A sum of squares for a Heisenberg magnet on a pentagon

Site i has spin sᵢ and spin vector Sᵢ (ħ = 1). Enclose the lowest eigenvalue E₀ of
  H = S₁·S₂ + 2S₁·S₅ + S₂·S₃ + 2S₃·S₄ + 2S₄·S₅, with all spins 1/2

The aim is to write the energy as a constant plus squares A†A, whose means cannot be negative. Write [i j] for 4Sᵢ·Sⱼ. For spins ½, [i j]² = 3 − 2[i j] and [i j][j k] + [j k][i j] = 2[i k]. H is unchanged by the site permutation (1 3)(4 5). Average the ground state over the group that this generates, and write ≃ between operators that then have equal means. Let K = 4H ≃ 2[1 2] + 4[1 5] + 2[4 5], and take
  A₁ = 7 + [2 3] + [2 4] − [2 5] + 2[3 4] + [4 5]
    A₁² = 73 + 16[2 3] + 14[2 4] − 14[2 5] + 22[3 4] + 10[4 5] + 2[3 5] + 2[2 3][4 5] − 4[2 5][3 4] ≃ 73 + 16[1 2] + 22[1 5] + 10[4 5] + 2[1 4] + 2[1 2][4 5] − 4[1 5][2 4]
  A₂ = 3 − [1 2] + 4[1 4] + 2[1 5] + 2[2 4] + 2[4 5]
    A₂² = 96 + 8[1 2] − 4[1 4] + 20[1 5] − 4[2 4] + 20[4 5] + 4[2 5] − 4[1 2][4 5] + 8[1 5][2 4] ≃ 96 + 8[1 2] − 4[1 4] + 20[1 5] + 20[4 5] − 4[1 2][4 5] + 8[1 5][2 4]
Let W = 2A₁² + A₂², and compare it with the energy term by term:
operator | coefficient in W | in 20K
[1 2] | 2·16 + 8 = 40 | 40
[1 5] | 2·22 + 20 = 64 | 80
[4 5] | 2·10 + 20 = 40 | 40
[1 4] | 2·2 − 4 = 0 | 0
[1 2][4 5] | 2·2 − 4 = 0 | 0
[1 5][2 4] | 2·(−4) + 8 = 0 | 0
1 | 2·73 + 96 = 242 | 0
So 20K ≃ W − 242 + 16[1 5]. As ⟨W⟩ ≥ 0 and each bracket is −3 or 1, 4E₀ ≥ (−242 − 48)/20 = −29/2 = −14.5.

For an upper bound, take a + 3b − c, where a = (1,2)(3,4), b = (1,5)(3,4), c = (1,3)(4,5) are products of singlets (↑↓ − ↓↑)/√2, with the free spin up. Between two of them, Sᵢ·Sⱼ is −3/4 or 3/4 times the overlap if their bonds link i to j in an odd or even number of steps, and otherwise 0. So
  ⟨a|H|a⟩ = (3/4)(−1 − 2) = −9/4
  ⟨a|b⟩ = 1/2, ⟨a|H|b⟩ = (3/8)(−1 − 2 − 2) = −15/8
  ⟨a|c⟩ = −1/4, ⟨a|H|c⟩ = (−3/16)(−1 − 2 + 1 − 2 − 2) = 9/8
  ⟨b|H|b⟩ = (3/4)(−2 − 2) = −3
  ⟨b|c⟩ = −1/2, ⟨b|H|c⟩ = (−3/8)(−2 − 2 − 2) = 9/4
  ⟨c|H|c⟩ = (3/4)(−2) = −3/2
and ⟨H⟩ = [−9/4 + 6·(−15/8) − 2·(9/8) + 9·(−3) − 6·(9/4) − 3/2]/[1 + 6·(1/2) − 2·(−1/4) + 9 − 6·(−1/2) + 1] = −33/10 = −3.3.

Hence −3.625 ≤ E₀ ≤ −3.3, a gap of 9.8% of the trial energy's depth below the spectrum's mean (at 0). Numerically (uncertified) E₀ ≈ −3.3421, so the lower bound has 87% of the slack.